The hyperfine ground state of a quantum dot with 162 nuclei

A spin 1/2, S₁, has H = Σ A S₁·I (model values, MHz) with 4 × ⁷¹Ga (I = 3/2, A = 50), 4 × ⁷⁵As (I = 3/2, A = 40), 6 × ¹¹⁵In (I = 9/2, A = 30), 12 × ²⁷Al (I = 5/2, A = 24), 12 × ⁷¹Ga (I = 3/2, A = 20), 24 × ⁷¹Ga (I = 3/2, A = 12), 50 × ¹¹⁵In (I = 9/2, A = 10) and 50 × ⁷¹Ga (I = 3/2, A = 6). Bound the lowest energy E₀.

Bounds are rounded outwards (lower ones down, upper ones up), term by term in the sums for δ and for the coupled state. Errors come from the printed bounds.

E₀ is at least the sum of the minima of H's parts, and for spins a ≤ b a dot product lies between −a(b+1) and ab. Nucleus by nucleus, E₀ ≥ −4×50×(1/2)×(3/2 + 1) − 4×40×(1/2)×(3/2 + 1) − 6×30×(1/2)×(9/2 + 1) − 12×24×(1/2)×(5/2 + 1) − 12×20×(1/2)×(3/2 + 1) − 24×12×(1/2)×(3/2 + 1) − 50×10×(1/2)×(9/2 + 1) − 50×6×(1/2)×(3/2 + 1) = −3859.

Call the groups' total spins S₂ to S₉. A star of bonds has no sign problem, so by Perron–Frobenius the ground state has each at its largest size, K = 4×3/2 = 6 for S₂, 4×3/2 = 6 for S₃, 6×9/2 = 27 for S₄, 12×5/2 = 30 for S₅, 12×3/2 = 18 for S₆, 24×3/2 = 36 for S₇, 50×9/2 = 225 for S₈ and 50×3/2 = 75 for S₉. Lieb–Mattis gives its total spin, S = |6 + 6 + 27 + 30 + 18 + 36 + 225 + 75 − 1/2| = 845/2. The collinear state gives E₀ ≤ −(1/2)×(50×6 + 40×6 + 30×27 + 24×30 + 20×18 + 12×36 + 10×225 + 6×75) = −2781, and group by group E₀ ≥ −50×(1/2)×(6 + 1) − 40×(1/2)×(6 + 1) − 30×(1/2)×(27 + 1) − 24×(1/2)×(30 + 1) − 20×(1/2)×(18 + 1) − 12×(1/2)×(36 + 1) − 10×(1/2)×(225 + 1) − 6×(1/2)×(75 + 1) = −2877.

Slice the couplings into nested layers, each with one coupling to a sum of spins S(…):
  10 S₁·S₂ ≥ −10×(1/2)×(6 + 1) = −35
  10 S₁·S(2,3) ≥ −10×(1/2)×(12 + 1) = −65
  6 S₁·S(2,3,4) ≥ −6×(1/2)×(39 + 1) = −120
  4 S₁·S(2,3,4,5) ≥ −4×(1/2)×(69 + 1) = −140
  8 S₁·S(2…6) ≥ −8×(1/2)×(87 + 1) = −352
  2 S₁·S(2…7) ≥ −2×(1/2)×(123 + 1) = −124
  4 S₁·S(2…8) ≥ −4×(1/2)×(348 + 1) = −698
  6 S₁·S(2…9) ≥ −6×(1/2)×(423 + 1) = −1272
So E₀ ≥ −2806.

For spin 1/2 and A > 0 the ground state has every group up and the central spin down, mixed with single flip-flops. Its energy is −ΣAK/2 − δ, where the secular equation reads δ = Σ A²K/(2ΣAK + 2δ − A). Here 2ΣAK = 11124 and A²K = 50²×6 = 15000, 40²×6 = 9600, 30²×27 = 24300, 24²×30 = 17280, 20²×18 = 7200, 12²×36 = 5184, 10²×225 = 22500, 6²×75 = 2700. The right side falls with δ, so upper and lower bounds alternate, starting from half the largest A:
  δ ≤ 25 gives δ ≥ 15000/11124 + 9600/11134 + 24300/11144 + 17280/11150 + 7200/11154 + 5184/11162 + 22500/11164 + 2700/11168 ≥ 1.348 + 0.862 + 2.18 + 1.549 + 0.645 + 0.464 + 2.015 + 0.241 = 9.304
  δ ≥ 9.304 gives δ ≤ 15000/11092.608 + 9600/11102.608 + 24300/11112.608 + 17280/11118.608 + 7200/11122.608 + 5184/11130.608 + 22500/11132.608 + 2700/11136.608 ≤ 1.353 + 0.865 + 2.187 + 1.555 + 0.648 + 0.466 + 2.022 + 0.243 = 9.339
So E₀ ≥ −(11124/4 + 9.339) = −2790.339, and E₀ ≤ −2790.304.

From above, couple spins of sizes a and b to c (a ⊗ b → c), step by step. In a coupled state Sᵢ acts as gᵢS(X) (projection theorem), with g = 1 at first. Joining X to Y adds the energy G times the product S(X)·S(Y), where G = Σ A gᵢgⱼ over the bonds between them:
  Align S(2…8) to 348: g = 1/58 for spin 6, 3/58 for spin 18, 9/116 for spin 27, 5/58 for spin 30, 3/29 for spin 36 and 75/116 for spin 225.
  S₁ with S(2…8), 1/2 ⊗ 348 → 695/2: product (121103.75 − 0.75 − 121452)/2 = −174.5, G = 50×(1/58) + 40×(1/58) + 30×(9/116) + 24×(5/58) + 20×(3/58) + 12×(3/29) + 10×(75/116) = 426/29, energy −74337/29; g scales by (0.75 − 174.5)/121103.75 = −1/697 and 698/697.
  S(1…8) with S₉, 695/2 ⊗ 75 → 845/2: product (178928.75 − 121103.75 − 5700)/2 = 26062.5, G = 6×(−1/697) = −6/697, energy < −224.3.
So E₀ ≤ −74337/29 − 224.3 < −2787.6, with S = 845/2.

Diagonalizing 9 states certifies −2790.3344 ≤ E₀ ≤ −2790.3343 MHz. Measured from the upper end, and relative to the 9.3343 that it gains below the collinear state, the errors are 11449% for nuclei, 928% for groups, 168% for layers, 0.050% for δ's lower bound on E₀ and 29% for the coupled state. At total Sᶻ = 845/2, ⟨Sᶻ⟩ ≈ −0.498 for S₁, 6.000 for S₂, 6.000 for S₃, 27.000 for S₄, 30.000 for S₅, 18.000 for S₆, 36.000 for S₇, 225.000 for S₈ and 75.000 for S₉, which add up to it apart from rounding.